Stability against breakup of charges (−1, −1, −1, +1, +2) of masses (10, 10, 10, 2, 1) in a plane

Five point charges move in a continuous plane, with H = Σ pᵢ²/2mᵢ + Σᵢ<ⱼ qᵢqⱼ/rᵢⱼ and ħ = 1. Particles 1 to 5 have charges −1, −1, −1, +1, +2 and masses 10, 10, 10, 2, 1. E is the bottom of the spectrum, at zero total momentum. No exclusion principle is imposed, as if identical particles were bosons or all had different internal states. Labels such as 14 name groups of particles. Is there a bound state, and by how much?

All bounds are rounded outwards (lower ones down, upper ones up), with T and the required −V rounded up. Percentages come from the printed numbers and, except the first trial function's, are rounded down.

By the HVZ theorem the continuum starts at the lowest breakup into two fragments. A trial energy proves binding only against lower bounds on those. A fragment with no attraction counts as 0, and a pair with attraction −g/r and ν = 1/mᵢ + 1/mⱼ has −2g²/ν. Triples are bounded below by a verified local energy (Barta) or by their pairs, and quadruples by a splitting into triples. Upper bounds come from Gaussians or from their own breakups. Rounded outwards:
14, 24, 34: g = 1, ν = 0.6, energy [−3.3334, −3.3333]
15, 25, 35: g = 2, ν = 1.1, energy [−7.2728, −7.2727]
124, 134, 234: [−3.9590, −3.9254], at least 17% below its pair 14
125, 135, 235: [−12.3899, −12.3273], at least 69% below its pair 15
145, 245, 345: [−7.2849, −7.2727], not shown to be below its pair 15
1234: [−5.4131, −3.9254]
1235: [−16.2931, −13.6736]
1245, 1345, 2345: [−15.6857, −12.8728]

The breakups, up to symmetry, are:
fragments | their charges | energy
125 + 34 | 0, 0 | [−15.7233, −15.6606]
1235 + 4 | −1, +1 | [−16.2931, −13.6736]
1245 + 3 | +1, −1 | [−15.6857, −12.8728]
124 + 35 | −1, +1 | [−11.2318, −11.1981]
145 + 23 | +2, −2 | [−7.2849, −7.2727]
1234 + 5 | −2, +2 | [−5.4131, −3.9254]
123 + 45 | −3, +3 | 0
The threshold is in [−16.2931, −15.6606]. If the lowest breakup has oppositely charged fragments, their 1/r tail binds them. So it's enough to get below the breakups whose fragments aren't oppositely charged, which lie at or above −15.7233 (125 + 34).

A first trial function is exp(−Σ aᵢⱼrᵢⱼ²), with a₁₄ = a₂₄ = a₃₄ = 1.6, a₁₅ = a₂₅ = a₃₅ = 2.0 and the rest zero. Its kinetic energy is Σaν ≈ (3 × 1.6 × 0.6 + 3 × 2.0 × 1.1) ≈ 9.48. Each ⟨1/r⟩ is √(2π/Ω), where Ω is the pair's resistance in a network of conductances aᵢⱼ: Ω₁₂ = Ω₁₃ = Ω₂₃ = 0.5556, Ω₁₄ = Ω₂₄ = Ω₃₄ = 0.3935, Ω₁₅ = Ω₂₅ = Ω₃₅ = 0.3519, Ω₄₅ = 0.3750. The potential energy is 3 × 3.363 − 3 × 3.996 − 6 × 4.226 + 2 × 4.093 ≈ −19.07. The total, about −9.59, is 41% short of −16.2931.

Sums of such Gaussians, symmetrized and with every aᵢⱼ locally optimized as a random search adds terms, under a growing cap on their widths, give in ball arithmetic the upper bounds U. Margins are relative, and rounded down.
Gaussians | U | margin below −16.2931 | below −15.6606 (no proof) | seconds
1 | −13.44 | −17.6% | −14.2% | 0.03
4 | −16.51 | 1.33% | 5.42% | 0.1
12 | −17.55 | 7.71% | 12.0% | 0.8
35 | −17.8127 | 9.32% | 13.7% | 2.2
100 | −17.8536 | 9.57% | 14.0% | 6.8
300 | −17.8587 | 9.60% | 14.0% | 36

U first passes −16.2931 with four Gaussians. The system is bound, by at least 1.56. A separate splitting of H into triples gives E ≥ −25.975, so the binding energy is at most 10.4.

In the last trial state (⟨1/r⟩ is rounded so as to raise the energy, and ⟨r⟩ is uncertified):
pairs | qᵢqⱼ | ⟨1/r⟩ | ⟨r⟩ | ⟨r⟩ of the pair alone
12, 13, 23 | +1 | 4.2480 | 0.329 | –
14, 24, 34 | −1 | 5.4336 | 0.345 | 0.300
15, 25, 35 | −2 | 6.5939 | 0.289 | 0.275
45 | +2 | 3.7019 | 0.414 | –
Its potential energy is thus V ≤ −35.716, and its kinetic energy is found to be T ≤ 10.571/m₁ + 10.571/m₂ + 10.571/m₃ + 6.9067/m₄ + 11.235/m₅. For other masses the same state, best dilated, gives E ≤ −V²/(4T). That proves binding if it's below each breakup whose fragments don't have opposite charges, since a 1/r tail binds any that do. For a fragment of three or more, lighter particles keep the lower bound, and ones f times as heavy at worst multiply it by f. For example:
change | T | E ≤ | those breakups ≥ | verdict
m₁ × 0.8 | 18.124 | −17.595 | −15.724 (125 + 34) | bound
m₁ × 1.25 | 17.649 | −18.069 | −18.821 (125 + 34) | undecided
m₄ × 0.8 | 18.723 | −17.032 | −15.149 (125 + 34) | bound
m₄ × 1.25 | 17.169 | −18.574 | −16.390 (125 + 34) | bound
m₅ × 0.8 | 20.669 | −15.429 | −15.724 (125 + 34) | undecided
m₅ × 1.25 | 15.613 | −20.425 | −18.821 (125 + 34) | bound
m₁, m₂ and m₃ × 0.8 | 18.653 | −17.096 | −15.590 (125 + 34) | bound
m₁, m₂ and m₃ × 1.25 | 17.226 | −18.513 | −18.936 (125 + 34) | undecided
At the original masses it's enough that −V ≥ 34.118 > √(4 × 17.860 × 16.2931). The repulsions add up to at most 20.15 and can only raise thresholds, so they could all be 7.9% stronger.